The second heavy-hole miniband of a Ge/SiGe superlattice with ten layers in 28 nm

At zero in-plane momentum, a heavy hole's envelope u(z) has H = −(d/dz) p (d/dz) + V, with p = (38.1/m) meV nm² for a relative mass m. These model layers repeat without end:

layer | material | d (nm) | V (meV) | m
1 | Si0.3Ge0.7 | 1.5 | 210 | 0.22
2 | Ge | 5 | 0 | 0.2
3 | Si0.3Ge0.7 | 0.5 | 210 | 0.22
4 | Ge | 3.5 | 0 | 0.2
5 | Si0.3Ge0.7 | 2 | 210 | 0.22
6 | Ge | 4 | 0 | 0.2
7 | Si0.3Ge0.7 | 1 | 210 | 0.22
8 | Ge | 5 | 0 | 0.2
9 | Si0.3Ge0.7 | 1.5 | 210 | 0.22
10 | Ge | 4 | 0 | 0.2

Enclose miniband 2 for all Bloch vectors, in meV.

All bounds are rounded outwards (lower ones down, upper ones up). Widths, gaps and percentages come from the printed bounds.

A free (Neumann) cut lets u jump, so it can only lower the levels. A hard (Dirichlet) one forces u = 0, and can only raise them. Neither leaves any dependence on the Bloch vector. Cutting all ten interfaces leaves boxes with levels V + p(jπ/d)², from j = 0 if free and j = 1 if hard. Here p ≈ 173.18, 190.5, 173.18, 190.5, 173.18, 190.5, 173.18, 190.5, 173.18, 190.5 and pπ²/d² ≈ 760, 75.2, 6837, 153, 427, 118, 1709, 75.2, 760, 118. Rounded outwards, the free levels start 0, 0, 0 and the hard ones 76, 76, 118.

Cutting through the middles of layers 1, 3, 5, 7 and 9 leaves five wells.

between layers | lowest free levels ≥ | lowest hard levels ≤
1 and 3 | 21.79, 107.97 | 53.18, 212.61
3 and 5 | 35.08 | 89.85
5 and 7 | 37.04 | 66.82
7 and 9 | 26.95, 113.73 | 49.27, 197.01
9 and 1 | 38.80 | 65.54

Sorted, these put miniband 2 in [26.95, 53.18] and miniband 3 above 35.08, which doesn't separate them.

Each level is certified by a count. A layer's solution with end values u and w gives ⟨H − E⟩ = a(u² + w²) − 2buw, where q = √(|E − V|/p), a = pq cot qd and b = pq/sin qd (hyperbolic if E < V). Adding these forms gives an exact Schur complement, a cyclic matrix in which neighbouring interfaces couple by −b (the last by +b if u is antiperiodic). So the levels below E number Σ ⌊qd/π⌋, over layers with E > V, plus that matrix's negative pivots (Wittrick–Williams).

By Floquet theory the bottom of miniband 2 is the second antiperiodic level. At E = 32.09, with p and q unrounded in the later columns:

layer | E − V | q | qd | a | b
1 | −177.91 | 1.0136 | 1.520 | 193.154 | 80.608
2 | 32.09 | 0.4104 | 2.052 | −40.839 | 88.210
3 | −177.91 | 1.0136 | 0.507 | 375.520 | 331.970
4 | 32.09 | 0.4104 | 1.436 | 10.564 | 78.897
5 | −177.91 | 1.0136 | 2.027 | 181.728 | 47.056
6 | 32.09 | 0.4104 | 1.642 | −5.554 | 78.384
7 | −177.91 | 1.0136 | 1.014 | 228.784 | 146.736
8 | 32.09 | 0.4104 | 2.052 | −40.839 | 88.210
9 | −177.91 | 1.0136 | 1.520 | 193.154 | 80.608
10 | 32.09 | 0.4104 | 1.642 | −5.554 | 78.384

From the interface before layer 1, the diagonal is 187.600, 152.315, 334.681, 386.084, 192.292, 176.174, 223.230, 187.945, 152.315, 187.600 and the corner entry 78.384. These rounded entries have pivots 188, 118, 269, −24.3, 449, 171, 187, 73.0, 45.8, 0.33, of the same signs as the exact ones, so the count is 0 + 1 = 1 and the bottom is above 32.09.

The top of miniband 2 is the second periodic level. At E = 32.49:

layer | E − V | q | qd | a | b
1 | −177.51 | 1.0124 | 1.519 | 193.000 | 80.669
2 | 32.49 | 0.4130 | 2.065 | −42.378 | 89.360
3 | −177.51 | 1.0124 | 0.506 | 375.455 | 332.002
4 | 32.49 | 0.4130 | 1.445 | 9.915 | 79.295
5 | −177.51 | 1.0124 | 2.025 | 181.552 | 47.114
6 | 32.49 | 0.4130 | 1.652 | −6.396 | 78.932
7 | −177.51 | 1.0124 | 1.012 | 228.667 | 146.789
8 | 32.49 | 0.4130 | 2.065 | −42.378 | 89.360
9 | −177.51 | 1.0124 | 1.519 | 193.000 | 80.669
10 | 32.49 | 0.4130 | 1.652 | −6.396 | 78.932

From the interface before layer 1, the diagonal is 186.604, 150.622, 333.077, 385.370, 191.467, 175.156, 222.271, 186.289, 150.622, 186.604 and the corner entry −78.932. These rounded entries have pivots 187, 116, 264, −32.0, 388, 169, 185, 70.1, 36.8, −0.52, of the same signs as the exact ones, so the count is 0 + 2 = 2 and the top is below 32.49.

Bisecting on the same count gives the levels for each choice of cut:

cut at | bottom ≥ | top ≤ | excess over the last row's width | time
every interface | 0 | 76 | 1.9×10⁴% | –
every barrier | 26.95 | 53.18 | 6591% | 0.4 s
middle of layer 1 only | 31.881 | 32.497 | 57% | 0.1 s on average
middle of layer 2 only | 31.7 | 47.2 | 3854% | –
middle of layer 3 only | 32.0 | 42.7 | 2630% | –
middle of layer 4 only | 32.08 | 34.36 | 482% | –
middle of layer 5 only | 31.791 | 32.660 | 122% | –
middle of layer 6 only | 30.05 | 35.10 | 1188% | –
middle of layer 7 only | 29.5 | 40.7 | 2757% | –
middle of layer 8 only | 30.4 | 47.0 | 4135% | –
middle of layer 9 only | 30.15 | 35.62 | 1295% | –
middle of layer 10 only | 31.45 | 32.99 | 293% | –
no cut | 32.094 | 32.486 | – | 93 ms

The free cut in layer 7 loses about 2.6 at the bottom. Adding γu² just after it and subtracting γu² just before it changes nothing in the uncut crystal, but makes the bound 30.971 at γ = 21, 32.094 at γ = 43 and 28.153 at γ = 86 meV nm. These γ are chosen from the uncut crystal's edge state, as about half, once and twice its p(du/dz)/u ≈ 43.0 there.

With no cut, the bottom is also at most 32.095 and the top at least 32.485, so the width lies in [0.390, 0.392]. Miniband 1 ends in [28.036, 28.037], so the gap below lies in [4.057, 4.059]. Miniband 3 starts in [47.591, 47.592], so the gap above lies in [15.105, 15.107].